A particle in a convex hexagon

The vertices are A(0, 0), B(1, 0), C(6, 2), D(7, 3), E(2, 3) and F(0, 2). Bound the lowest eigenvalue λ of the continuum −∇² with hard walls.

Bounds are rounded outwards (lower ones down, upper ones up), and mean energies are rounded up. Gaps and errors come from the printed bounds.

Each side has a linear function d that vanishes on it, and a point's distance from it is d/|∇d|.

side | function | length | value at (3/2, 3/2) | length/distance
AB | d₁ = y | 1 | 3/2 | 2/3
BC | d₂ = 5y + 2 − 2x | √29 | 13/2 | 58/13
CD | d₃ = y + 4 − x | √2 | 4 | 1/2
DE | d₄ = 3 − y | 5 | 3/2 | 10/3
EF | d₅ = x + 4 − 2y | √5 | 5/2 | 2
FA | d₆ = x | 2 | 3/2 | 4/3

The area is S = 12.5, the perimeter P = 17.035, and the last column adds up to Q = 12.295. As d₂ + d₄ + 2d₅ = 13, the inradius is R ≤ 13/(√29 + 1 + 2√5) ≤ 1.198. With j = 2.4048255… the first zero of J₀, the classical inequalities for convex regions give:

name | inequality | bound
Hersch | λ ≥ (π/2R)² | 1.719
Makai | λ ≥ (πP/4S)² | 1.145
Faber–Krahn | λ ≥ πj²/S | 1.453
Pólya–Szegő | λ ≤ j²Q/2S | 2.845
Pólya | λ ≤ (πP/2S)² | 4.583

Next, |∇ψ|² = (1/2)(∂xψ − ∂yψ)² + (1/2)(∂xψ + ∂yψ)². The longest chords in these directions are (13/7)×(1, −1) (between E and (27/7, 8/7)) and 3×(1, 1) (between B and (4, 3)). On a chord t×v, the squared derivative along v costs at least π²/t², so λ ≥ π²(49/338 + 1/18) ≥ 1.979.

Barta's bound is the infimum of −∇²φ/φ for a positive φ. With φ = d₁^0.1 d₂^0.9 d₃^0.1 d₄^0.4 d₅^0.6 d₆^0.6 that ratio is

0.09/d₁² + 2.61/d₂² + 0.18/d₃² + 0.24/d₄² + 1.2/d₅² + 0.24/d₆² − 0.9/(d₁d₂) − 0.02/(d₁d₃) + 0.08/(d₁d₄) + 0.24/(d₁d₅) − 1.26/(d₂d₃) + 3.6/(d₂d₄) + 12.96/(d₂d₅) + 2.16/(d₂d₆) + 0.08/(d₃d₄) + 0.36/(d₃d₅) + 0.12/(d₃d₆) − 0.96/(d₄d₅) − 0.72/(d₅d₆).

Exact Bernstein coefficients on 14 triangles show it to be at least 1.43. At (2, 1.8), where d = (1.8, 7, 3.8, 1.2, 2.4, 2), it is 1.443. This bound is below Hersch's.

Crouzeix–Raviart elements prove λ₂ ≥ 3.72, so Temple's bound is mean − variance/(3.72 − mean). The trial states are d₁d₂d₃d₄d₅d₆ times a polynomial. The mean energy and variance below belong to the polynomial that is best for Temple, and Rayleigh's upper bound has its own.

degree | terms | mean | variance | Temple | Rayleigh | gap/Rayleigh | time
0 | 1 | 2.901 | 6.12 | no bound | 2.901 | – | 5 ms
1 | 3 | 2.4954 | 2.939 | 0.095 | 2.472 | 96% | 9 ms
2 | 6 | 2.538 | 1.952 | 0.886 | 2.408 | 63% | 9 ms
4 | 15 | 2.621 | 1.264 | 1.470 | 2.369 | 38% | 20 ms
6 | 28 | 2.614 | 1.072 | 1.644 | 2.361 | 30% | 30 ms
8 | 45 | 2.615 | 0.931 | 1.772 | 2.3574 | 25% | 50 ms

Lehmann–Goerisch with 881 quintic finite-element functions gives 2.354993 ≤ λ ≤ 2.354999. Measured from the latter, Temple's error at degree 8 is about 240 times Rayleigh's. At B, with 158.2°, ψ grows as r^1.14, but these polynomials as r².